The 3dσ level of NB¹¹⁺ at R = 0.5 bohr

An electron in ℝ³ has H = −½Δ − 7/r_A − 5/r_B in atomic units, with A and B fixed 0.5 apart. In ξ = (r_A+r_B)/0.5 and η = (r_B−r_A)/0.5, 3dσ has axial angular momentum m = 0, no node in ξ and 2 nodes in η. We enclose the 3dσ eigenvalue E.

Bounds are rounded outwards (lower ones down, upper ones up). Gaps and percentages come from the printed numbers, unless stated otherwise.

At R = 0 the level is the 3d state of charge 12, at −8. 1sσ, 2pσ and 3dσ never cross, so at large R they end at −49/2 (n = 1 on A), −25/2 (n = 1 on B) and −49/8 (n = 2 on A), 3dσ with parabolic numbers n₁ = 0, n₂ = 1. The united-atom series −8 − (32/9)R² estimates −8.89, without proof.

With E = −8p², 2r_Ar_B(H−E) splits into
X = −∂(ξ²−1)∂ + p²(ξ²−1) − 6ξ on ξ > 1 and Y = −∂(1−η²)∂ + p²(1−η²) − η on |η| < 1.
Let α be X's lowest eigenvalue, and β Y's third. Both grow with p, and they cancel at the p of 3dσ. So any p and λ with α ≥ λ ≥ −β prove E ≥ −8p², and the reverse inequalities prove the reverse.

For a lower bound take p = 1.08 and λ = −6.55, and put ν = 6/2p = 25/9 and x = 2.16(ξ−1). Expand in Laguerre functions, f = e^(−x/2) Σ cₖLₖ(x). X is the diagonal 4.32(k+1/2) − ν(ν−1) − 6, plus D†D with D = x d/dx + x/2 − 16/9. D†D is a sum of squares that link neighbouring k. Dropping the squares that reach k ≥ 3 can only lower X + 6.55. It leaves a diagonal tail ≥ 10.7 and this form, exact in the proof and rounded here:
−2.228c₀² + 2.092c₁² + 6.412c₂² + (1.778c₀ + c₁)² + (0.7778c₁ + 2c₂)².
Gaussian elimination, here and below on the exact form, gives the pivots 0.932 (c₀), 0.306 (c₁), 2.51 (c₂). Each negative one counts an eigenvalue under λ, and with no negative pivot, α ≥ −6.55.

On series Σ (2l+1)uₗPₗ(η) of Legendre polynomials, Y − 6.55 has the form Σ [(2l+1)(l²+l−7.55)uₗ² + (l+1)(uₗ−uₗ₊₁)² + 1.1664(l+1)(l+2)(uₗ−uₗ₊₂)²/(2l+3)]. Dropping the squares that reach l ≥ 6 leaves a tail ≥ 34.45 and this symmetric 6×6 band matrix:
l | diagonal | to l+1 | to l+2 | pivot
0 | −5.772 | −1 | −0.7776 | −5.77
1 | −12.25 | −2 | −1.400 | −12.1
2 | 0.02714 | −3 | −2.000 | 0.420
3 | 42.14 | −4 | −2.592 | 23.9
4 | 123.0 | −5 | – | 101
5 | 254.5 | – | – | 254
With 2 negative pivots, β ≥ 6.55 and E ≥ −8(1.08)² ≥ −9.34.

For an upper bound keep every square, but set the coefficients with k ≥ 3 or l ≥ 6 to zero, which can only raise α and β. At p = 1.07, λ = −6.6 and ν = 300/107, X + 6.6 gives
−2.317c₀² + 1.963c₁² + 6.243c₂² + (1.804c₀ + c₁)² + (0.8037c₁ + 2c₂)² + (−0.1963c₂)²,
which is about −2.0 at (c₀, c₁, c₂) = (9, −5, 1), so α < −6.6. Y − 6.6 gives Σ [(2l+1)(l²+l−7.6)uₗ² + (l+1)(uₗ−uₗ₊₁)² + 1.1449(l+1)(l+2)(uₗ−uₗ₊₂)²/(2l+3)]:
l | diagonal | to l+1 | to l+2 | pivot
0 | −5.837 | −1 | −0.7633 | −5.84
1 | −12.43 | −2 | −1.374 | −12.3
2 | −0.2740 | −3 | −1.963 | 0.111
3 | 41.72 | −4 | −2.544 | −28.4
4 | 125.7 | −5 | – | 191
5 | 263.6 | – | – | 264
With 3 negative pivots, β < 6.6 and E < −9.15.

Keeping N Laguerre and L Legendre terms, and tuning p, gives these bounds on E. The spreads are the distances between the two bounds on α, and on β, at the true p.
N | L | α spread | β spread | lower | upper | gap/(−E) | time
0 | 0 | – | – | −18.1 | none | – | 5 ms
2 | 4 | 0.1 | 0.4 | −10.11 | −9.13 | 11% | 6 ms
3 | 6 | 0.0002 | 0.0002 | −9.23976 | −9.23903 | 0.0079% | 6 ms
4 | 8 | 7×10⁻⁶ | 2×10⁻⁸ | −9.239209 | −9.239196 | 0.00014% | 9 ms
5 | 8 | 5×10⁻⁷ | 2×10⁻⁸ | −9.23920275 | −9.23920189 | 9.3×10⁻⁶% | 8 ms
The first row, with no squares, solves 2p + 3/p − 9/p² = 1. With long cuts but one whole group of squares omitted, the bound is −12.7 without D†D (37% too low), −11.4 without (1−η) (23% too low) and −10.5 without p²(1−η²) (14% too low). The estimate −8.89 was 3.8% too high.

Uncertified, the eigenfunctions of X and Y for 3dσ have ⟨ξ⟩ = 2.116, ⟨ξ²⟩ = 5.249, ⟨η⟩ = −0.037 and ⟨η²⟩ = 0.504. So ⟨1/r_A⟩ = 4(2.116 − 0.037)/(5.249 − 0.504) = 1.75, ⟨1/r_B⟩ = 4(2.116 + 0.037)/(5.249 − 0.504) = 1.81. Their unrounded values give ⟨−½Δ⟩ = 12.1 and, by the virial theorem, dE/dR = −5.7.

Stretching NB¹¹⁺ in 3dσ, cuts that reach a gap of 0.01% before rounding give:
R | p | N | L | E
0.25 | 0.51 | 3 | 5 | [−8.2480, −8.2476]
0.5 | 1.1 | 3 | 6 | [−9.2398, −9.2390]
0.8 | 1.9 | 3 | 7 | [−10.891, −10.889]
1.2 | 2.8 | 3 | 8 | [−11.185, −11.184]
2 | 4.3 | 3 | 9 | [−9.3952, −9.3944]
4 | 7.8 | 3 | 13 | [−7.5253, −7.5251]
At R = 1.2 the level is below both its limits, so neither −8 nor −49/8 bounds it from below.